Weighted clusters for the SU(3) Heisenberg model on the bilayer anisotropic triangular lattice, J = (0.3, 0.8, 1)

SU(3) spins, each with three colours, sit on the infinite bilayer anisotropic triangular lattice. Its 2D cell has two sites (A1, A2), and A1(0,1) is A1 shifted by (0,1) cells. Each cell's seven bonds form three symmetry classes:
class 1, J₁ = 0.3: A1–A1(0,1), A1–A1(1,−1), A2–A2(0,1), A2–A2(1,−1) (in a layer, making separate nets)
class 2, J₂ = 0.8: A1–A1(1,0), A2–A2(1,0) (in a layer, making chains)
class 3, J₃ = 1: A1–A2 (rungs, making dimers)
H = Σ J Pᵢⱼ counts each bond once. Pᵢⱼ swaps two sites' colours. Bound the ground-state energy per site, e.

Bounds are rounded outwards (lower ones down, upper ones up). Unless stated otherwise, gaps and percentages come from the printed numbers.

Let p₁, p₂, p₃ be the means of ⟨P⟩ over each class. Then e = 0.6 p₁ + 0.8 p₂ + 0.5 p₃. The contents of Young diagrams with at most three rows show p₁ + 2p₂ + p₃ ≥ −2 on a four-arm star (A1, A2, A1(1,0), A1(−1,0), A1(0,1)), 4p₁ + 2p₂ + p₃ ≥ −2 on a seven-arm star (A1, A2, A1(1,0), A1(−1,0), A1(0,1), A1(0,−1), A1(1,−1), A1(−1,1)) and 2p₂ + 2p₃ ≥ −2 on a square (A1, A2(1,0), A2, A1(1,0)). Multiplying by 0.2, 0.1 and 0.1 and summing gives e ≥ −0.8000.

Any state bounds e from above. These repeat a unit along the given cell vectors, perhaps with commuting or disjoint gates on top, so that interval arithmetic can evaluate them on the infinite lattice.
optimized unit | repeated by | e ≤
six unentangled spins | (1,1) (1,−2) | 10⁻⁶
one 10-site, one 8-site and one 6-site cluster | (3,−3) (2,2) | −0.3326
one 6-site cluster joined by two 3-site gates | (1,1) (1,−2) | −0.3802

For Anderson's cluster bound, spread one cell's total couplings, 1.2 for p₁, 1.6 for p₂ and 1 for p₃, over the matching terms in a cluster, to make an operator W. Averaged over its symmetry copies, ⟨W⟩ = 2e in the ground state, so e ≥ λ/2 for its lowest eigenvalue λ. The weights can be tuned, and other terms added with weights that cancel over equivalent places, since neither changes that average. These are five of 38 clusters tried with tuned weights, each the best trade-off of bound and simplicity in its size range, except III, picked as a weaker contrast:
I, a triangle with three of its twelve neighbours: A1, A1(1,0), A1(0,1), A2(0,1), A1(1,1), A1(−1,1)
II, A1 with its seven neighbours: A1, A2, A1(1,0), A1(−1,0), A1(0,1), A1(0,−1), A1(1,−1), A1(−1,1)
III, a square with four of its 16 neighbours: A1, A2, A2(1,0), A1(1,0), A1(0,1), A2(0,1), A1(1,−1), A2(1,−1)
IV, A1 with its seven neighbours and one further site: A1, A1(−1,1), A1(0,1), A1(−1,0), A1(0,−1), A1(1,−1), A1(1,0), A2, A2(−1,1)
V, A1 with its seven neighbours and two further sites: A1, A2, A1(1,0), A1(−1,0), A2(1,0), A2(−1,0), A1(0,1), A1(0,−1), A1(1,−1), A1(−1,1)

The table has certified lower bounds on e, with the number of free weights in brackets. The gap is from a row's best bound to the best trial state's energy, relative to 1.0135, that state's depth below the infinite-temperature energy 19/30.
cluster | sites | bonds by class | equal weights | tuned weights | added pair terms | added three-site terms | gap | seconds
I | 6 | 4+3+1 | −1.0617 | −0.8043 (2) | none free | −0.7990 (4) | 41% | 0.3
II | 8 | 8+4+1 | −1.0457 | −0.7556 (2) | none free | −0.7508 (5) | 37% | 0.7
III | 8 | 8+2+4 | −1.1574 | −1.0272 (1) | none free | −1.0253 (2) | 64% | 0.6
IV | 9 | 9+4+2 | −1.0279 | −0.7521 (12) | −0.7478 (24) | −0.7295 (77) | 34% | 6
V | 10 | 8+6+3 | −0.7907 | −0.6531 (4) | −0.6435 (7) | not run | 26% | 3
On V, tuned weights close 34% of the gap from −0.7907 and added pair terms 2.3%. The 6 sites of I beat the 8 of III by 0.2263.

Number the sites of V from 1 to 10. Each row's terms share its weight evenly.
for | terms | equal weight | mean in a ground state of that W | tuned weight
p₁ | 1–7, 1–8, 1–9, 1–10 | 0.6 | −0.263 | 1.077
p₁ | 3–7, 3–9, 4–8, 4–10 | 0.6 | −0.069 | 0.123
p₂ | 1–3, 1–4 | 8/15 | −0.170 | 1.316
p₂ | 2–5, 2–6 | 8/15 | −0.618 | 0.259
p₂ | 7–10, 8–9 | 8/15 | −0.823 | 0.025
p₃ | 1–2 | 1/3 | −0.151 | 0.649
p₃ | 3–5, 4–6 | 2/3 | −0.709 | 0.351
Equal weights let p₂ be −0.823 on 7–10 but −0.170 on the equivalent 1–3. Tuning gives these two terms the weights 0.013 and 0.66, and both means become −0.595 in a mixture of the tuned W's lowest states. For the Young diagrams [4,4,2], [6,2,2], [5,3,2], [4,3,3], [6,3,1], W's lowest levels are −1.3061, −1.3057, −1.3055, −1.2673, −1.2126, and no other sector goes below the least of them. With these rounded weights, interval Cholesky factorization proves W ≥ −1.3062, so e ≥ −0.6531.

That optimum still tells apart operators that the lattice makes equivalent. Added terms equalize the sets (a), (b) and (c) in turn.
set | added terms | mean just before its turn | weight
(a) | P on 1–5, 1–6 | 0.542 | 0.1362
(a) | P on 2–3, 2–4 | 0.339 | −0.1362
(b) | P on 3–4 | −0.381 | 0.0387
(b) | P on 5–6 | −0.580 | −0.0387
(c) | P on 2–7, 2–8, 2–9, 2–10 | 0.334 | −0.0262
(c) | P on 5–7, 5–9, 6–8, 6–10 | 0.458 | 0.0262
The seven earlier weights are now 1.089, 0.111, 1.2987, 0.2707, 0.0306, 0.6317, 0.3683. With this rounding, W ≥ −1.2870, so e ≥ −0.6435, a gain of 0.0096. With unrounded weights, the three steps bring 64.5%, 25.8% and 9.7% of the gain.

So −0.6435 ≤ e ≤ −0.3802, which is 0.3802 to 0.6435 below the unentangled state's 0.
uncertified mean | optimum of cluster V | best trial state | difference × coefficient in e
p₁ | −0.0304 | 0.1409 | 0.1028
p₂ | −0.6141 | −0.3722 | 0.1935
p₃ | −0.2679 | −0.3340 | −0.0331
The last column adds up to 0.2632, which differs from cluster V's gap of 0.2633 owing to rounding.

Retuning cluster IV, without added terms, at other values of J₂ gives these bounds, beside its uncertified means:
J₂ | e ≥ | p₁ | p₂ | p₃
0.2 | −0.5097 | −0.11 | −0.14 | −0.84
0.4 | −0.5659 | 0.05 | −0.39 | −0.88
0.6 | −0.6546 | 0.12 | −0.47 | −0.89
1 | −0.8596 | 0.15 | −0.67 | −0.56
1.2 | −1.0174 | 0.19 | −0.83 | −0.27
1.6 | −1.3668 | 0.24 | −0.91 | −0.11
Used as a trial state at another J₂, the original ground state has energy e + (p₂)(J₂ − 0.8), which can't be below that row's bound. Since e ≤ −0.3802, J₂ = 0.2 gives p₂ ≤ (−0.5097 + 0.3802)/(−0.6) ≤ 0.216.